Spectral gap of a quantum graph with 14 vertices and 16 wires

The wires are AE, BE, CF, DI, DL, EM, FG of length 1; BD, CK, FH, FI of length 2; AB, AC, GJ, GN, HI of length 4. The Hamiltonian is −d²/dx², with ψ continuous and outgoing slopes that add up to zero at each vertex, so λ₁ = 0. Bound the gap λ₂. How far does it fall when a wire is cut at its midpoint?

Bounds are rounded outwards (lower ones down, upper ones up). Percentages and ratios come from the printed bounds.

Cutting CK, DL, EM, FG, GJ or GN disconnects the graph, so rearrangement compares it only with an interval of the same length 35 (Nicaise): λ₂ ≥ π²/1225 ≥ 0.00805.

From above, take ψ linear on each wire, with A = −7, B = −7, C = 0, D = −3, E = −7, F = 2, G = 6, H = 1, I = −1, J = 10, K = 0, L = −3, M = −7, N = 10.

wire | ℓ | ∫ψ′² | ∫ψ | ∫ψ²
AB | 4 | 0 | −28 | 196
AC | 4 | 49/4 | −14 | 196/3
AE | 1 | 0 | −7 | 49
BD | 2 | 8 | −10 | 158/3
BE | 1 | 0 | −7 | 49
CF | 1 | 4 | 1 | 4/3
CK | 2 | 0 | 0 | 0
DI | 1 | 4 | −2 | 13/3
DL | 1 | 0 | −3 | 9
EM | 1 | 0 | −7 | 49
FG | 1 | 16 | 4 | 52/3
FH | 2 | 1/2 | 3 | 14/3
FI | 2 | 9/2 | 1 | 2
GJ | 4 | 4 | 32 | 784/3
GN | 4 | 4 | 32 | 784/3
HI | 4 | 1 | 0 | 4/3
all | 35 | 233/4 | −5 | 3071/3

With its mean removed, λ₂ ≤ (233/4)/(3071/3 − (−5)²/35) = 4893/85928 ≤ 0.05695.

On all such functions, ∫ψ′² − 0.054∫ψ² has the diagonal (1.338, 1.624, 1.624, 2.428, 2.946, 2.892, 1.338, 0.642, 1.624, 0.178, 0.464, 0.982, 0.982, 0.178) and the off-diagonals −1.009 for ℓ = 1, −0.518 for ℓ = 2 and −0.286 for ℓ = 4. Of its pivots 1.34, 1.56, 1.56, 2.26, 1.11, 2.21, 0.878, 0.457, 0.422, 0.0085, −3.91, 0.718, 0.339, 0.021, one is negative, so these functions' gap exceeds 0.054. The rest of a general ψ vanishes at the vertices, adds its energy without a cross term, and costs at least π²/16. By Cauchy–Schwarz, 1/λ₂ ≤ 1/0.054 + 16/π², so λ₂ ≥ 0.04965. Dividing the wires into equal elements, the same two arguments give:

length | nodes | lower | upper | width/upper | time
1 | 33 | 0.05307 | 0.05337 | 0.56% | 2 ms
1/2 | 68 | 0.053116 | 0.053189 | 0.14% | 8 ms
1/4 | 138 | 0.053126 | 0.053145 | 0.036% | 20 ms
1/8 | 278 | 0.0531287 | 0.0531333 | 0.0087% | 70 ms

On a wire of length ℓ, a solution of energy k² is fixed by its end values, which allows an exact count. The number of levels below k² is Σ⌊kℓ/π⌋ plus the number of negative Gaussian pivots of the vertex matrix with diagonal Σ cot kℓ and off-diagonals −1/sin kℓ.

Here every kℓ is below π, so only the pivots count.

k | pivots, A to N | count
0.23049 | 5.78, 6.76, 6.75, 9.79, 4.74, 9.59, 3.78, 1.97, 1.74, −0.025, 29.0, 2.93, 1.37, 0.00019 | 1
0.2305 | 5.78, 6.76, 6.75, 9.79, 4.74, 9.59, 3.78, 1.97, 1.74, −0.025, 28.8, 2.93, 1.37, −3.4×10⁻⁵ | 2

The count alone gives 0.0531256 ≤ λ₂ ≤ 0.0531303, and its lower bound is 6.6 times the first one. The elements' best lower bound is sharper, so in all 0.0531287 ≤ λ₂ ≤ 0.0531303.

A cut only removes a constraint, so it cannot raise λ₂. The same count is repeated for each wire that lies on a loop.

cut | trial ψ at its vertices | new λ₂ ≥ | new λ₂ ≤ | change of midpoint
AC | −7, 0 | 0.028285 | 0.028286 | −47%
BD | −7, −3 | 0.026277 | 0.026278 | −51%
FI | 2, −1 | 0.039286 | 0.039288 | −26%
CF | 0, 2 | 0.021544 | 0.021545 | −59%
DI | −3, −1 | 0.022597 | 0.022598 | −57%
HI | 1, −1 | 0.049622 | 0.049623 | −6.6%
FH | 2, 1 | 0.049567 | 0.049569 | −6.7%
AB | −7, −7 | 0.053125 | 0.053126 | −0.008%
AE | −7, −7 | 0.052484 | 0.052485 | −1.2%
BE | −7, −7 | 0.052037 | 0.052038 | −2.1%

Among these, the largest fall is 59%, for CF.